Sturmian bounds for H₅⁴⁺ as a centred tetrahedron

Nucleus 1 (charge 1) is at the origin; nuclei 2–5 (charge 1) are 3 from the origin along (1,1,1), (1,−1,−1), (−1,1,−1) and (−1,−1,1). They are held fixed. An electron in ℝ³, at distances r₁, …, r₅ from them, has H = −½Δ − 1/r₁ − … − 1/r₅ in atomic units. We enclose its ground energy E.

Bounds are rounded outwards (lower ones down, upper ones up), and the ratios Mv/v up for E's lower bound and down for its upper one. Gaps and percentages of −E come from the printed bounds.

The point group Td makes the sites within {2–5} equivalent. The table gives the distances Rᵢⱼ, the potential of the other charges Zⱼ, and ⟨H⟩ (rounded up) in each nucleus's own 1s orbital. Distances, overlaps and matrices are shown rounded, but used unrounded.
site | to 1 | to 2 | to 3 | to 4 | to 5 | Σ Zⱼ/Rᵢⱼ | 1s energy
1 | 0 | 3 | 3 | 3 | 3 | 1.33 | −1.82
2 | 3 | 0 | 4.90 | 4.90 | 4.90 | 0.946 | −1.44
Site 1 gives E ≤ −1.82, and merging all 5 units of charge gives E ≥ −12.5.

In the inner product of −½Δ + k²/2, k/rᵢ = Σₙ Pᵢₙ/n, where Pᵢₙ projects on the n² Sturmians of shell n about site i (hydrogen orbitals, all with exponent k). So H ≥ −k²/2 exactly when K = Σ ZᵢPᵢₙ/n is at most k (Birman–Schwinger). Past shell N, replacing 1/n by 1/(N+1) raises K and gives a lower bound on E, while replacing it by 0 gives an upper bound. As Σₙ Pᵢₙ = 1, either leaves a finite matrix.

For N = 1, K ≤ 2.5 + ½Σ ZᵢPᵢ₁, and that sum's nonzero eigenvalues are those of Mᵢⱼ = S(Rᵢⱼ)Zⱼ, with the overlap S(R) = (1+kR)e^(−kR). For a positive v, the top one lies between the least and greatest (Mv)ᵢ/vᵢ (Collatz–Wielandt). At k = 3.05, S(3) = 0.0011 and the rest are under 0.0005. With v = 1 the greatest ratio is 1.005. So K ≤ 2.5 + 1.005/2 ≤ 3.05, and E ≥ −4.65125.
For the upper bound, K ≥ Σ ZᵢPᵢ₁. At k = 1.23, S(3) = 0.117 and S(4.90) = 0.017. Here are M, with its columns summed over equivalent sites, and a v:
M | 1 | 2–5 | v | Mv/v
1 | 1 | 0.468 | 2 | 1.234
2 | 0.117 | 1.051 | 1 | 1.285
So K reaches 1.234 ≥ 1.23, and E ≤ −0.75645.

For N = 2, K ≤ 5/3 + Σ Zᵢ(2Pᵢ₁/3 + Pᵢ₂/6). The ground state is positive, hence symmetric, which leaves 5 functions: the 1s, the 2s and the 2p that points away from the centroid, each summed over equivalent sites and divided by the root of their number. With w = kR, overlaps along a bond are e^(−w) times −2w²/3 (1s, 2s), 1+w−2w²/3+w³/3 (2s, 2s), 2w(1+w)/3 (1s, facing 2p), w(1+w−w²)/3 (2s, facing 2p), 1+w−w³/3 (parallel 2pσ) and 1+w+w²/3 (2pπ). At k = 2.35, let G be the Gram matrix, and d be 2.35 − 5/3 divided by 2Zᵢ/3 or Zᵢ/6. Then G ≤ diag(d) proves K ≤ k.
G | 1s on 1 | 2s on 1 | 1s on 2–5 | 2s on 2–5 | 2p on 2–5 | d
1s on 1 | 1.000 | 0.000 | 0.014 | −0.057 | −0.066 | 1.025
2s on 1 | 0.000 | 1.000 | −0.057 | 0.159 | 0.170 | 4.1
1s on 2–5 | 0.014 | −0.057 | 1.000 | −0.003 | −0.002 | 1.025
2s on 2–5 | −0.057 | 0.159 | −0.003 | 1.013 | 0.011 | 4.1
2p on 2–5 | −0.066 | 0.170 | −0.002 | 0.011 | 1.010 | 4.1
diag(d) − G has the positive pivots 0.0250, 3.10, 0.0158, 2.86 and 2.77, so E ≥ −2.76125.

More shells, with k tuned, give these bounds in interval arithmetic. Only functions invariant under Td are needed, as the ground state is positive.
N | functions | tail 5/(N+1) | lower | upper | gap/(−E) | time
1 | 2 | 5/2 | −4.51 | −0.77 | 203% | 10 ms
2 | 5 | 5/3 | −2.75 | −1.03 | 93% | 10 ms
3 | 9 | 5/4 | −2.12 | −1.35 | 42% | 10 ms
4 | 16 | 1 | −1.93 | −1.63 | 16% | 10 ms
6 | 38 | 5/7 | −1.865 | −1.815 | 2.7% | 10 ms
8 | 74 | 5/9 | −1.853 | −1.829 | 1.3% | 20 ms
12 | 200 | 5/13 | −1.8461 | −1.8388 | 0.40% | 50 ms
16 | 422 | 5/17 | −1.8446 | −1.8413 | 0.18% | 0.2 s
20 | 766 | 5/21 | −1.8440 | −1.8421 | 0.10% | 0.6 s
From N = 12 to 20 the gap falls like N^−2.6. The upper bound passes site 1's −1.82 by N = 8. An uncertified Ritz calculation in 215 Gaussians gives −1.8432.

A cut only misprices the weight beyond it. Here, uncertified, are the N = 20 trial state's weights ⟨Pᵢₙ⟩ in percent, the Gaussians' ⟨1/rᵢ⟩ = −∂E/∂Zᵢ, and the same derivative of the N = 2 lower bound.
site | n=1 | 2 | 3 | 4 | 5 | 6 | n>6 | ⟨1/rᵢ⟩ | at N=2
1 | 63.4 | 26.7 | 6.1 | 2.1 | 0.9 | 0.1 | 0.7 | 0.980 | 1.55
2 | 2.9 | 7.3 | 20.8 | 34.0 | 23.0 | 4.7 | 7.3 | 0.345 | 0.943
So ⟨−½Δ⟩ ≈ −1.843 + 0.980 + 4×0.345 ≈ 0.52. Cutting only some sites from 20 shells to 2 drops the lower bound from −1.844 to −2.729 for {2–5} (48% of −E) and −1.853 for {1} (0.49%).

Changing the charge of {1}, at N = 20:
charge | E
0.25 | [−1.3248, −1.3226]
0.5 | [−1.4601, −1.4584]
0.75 | [−1.6277, −1.6263]
1 | [−1.8440, −1.8421]
1.25 | [−2.1213, −2.1174]
1.5 | [−2.4637, −2.4559]
E is concave in it, with slope −⟨1/r₁⟩. So the chords from 1 to 0.75 and 1.25 prove 0.85 ≤ ⟨1/r₁⟩ ≤ 1.12.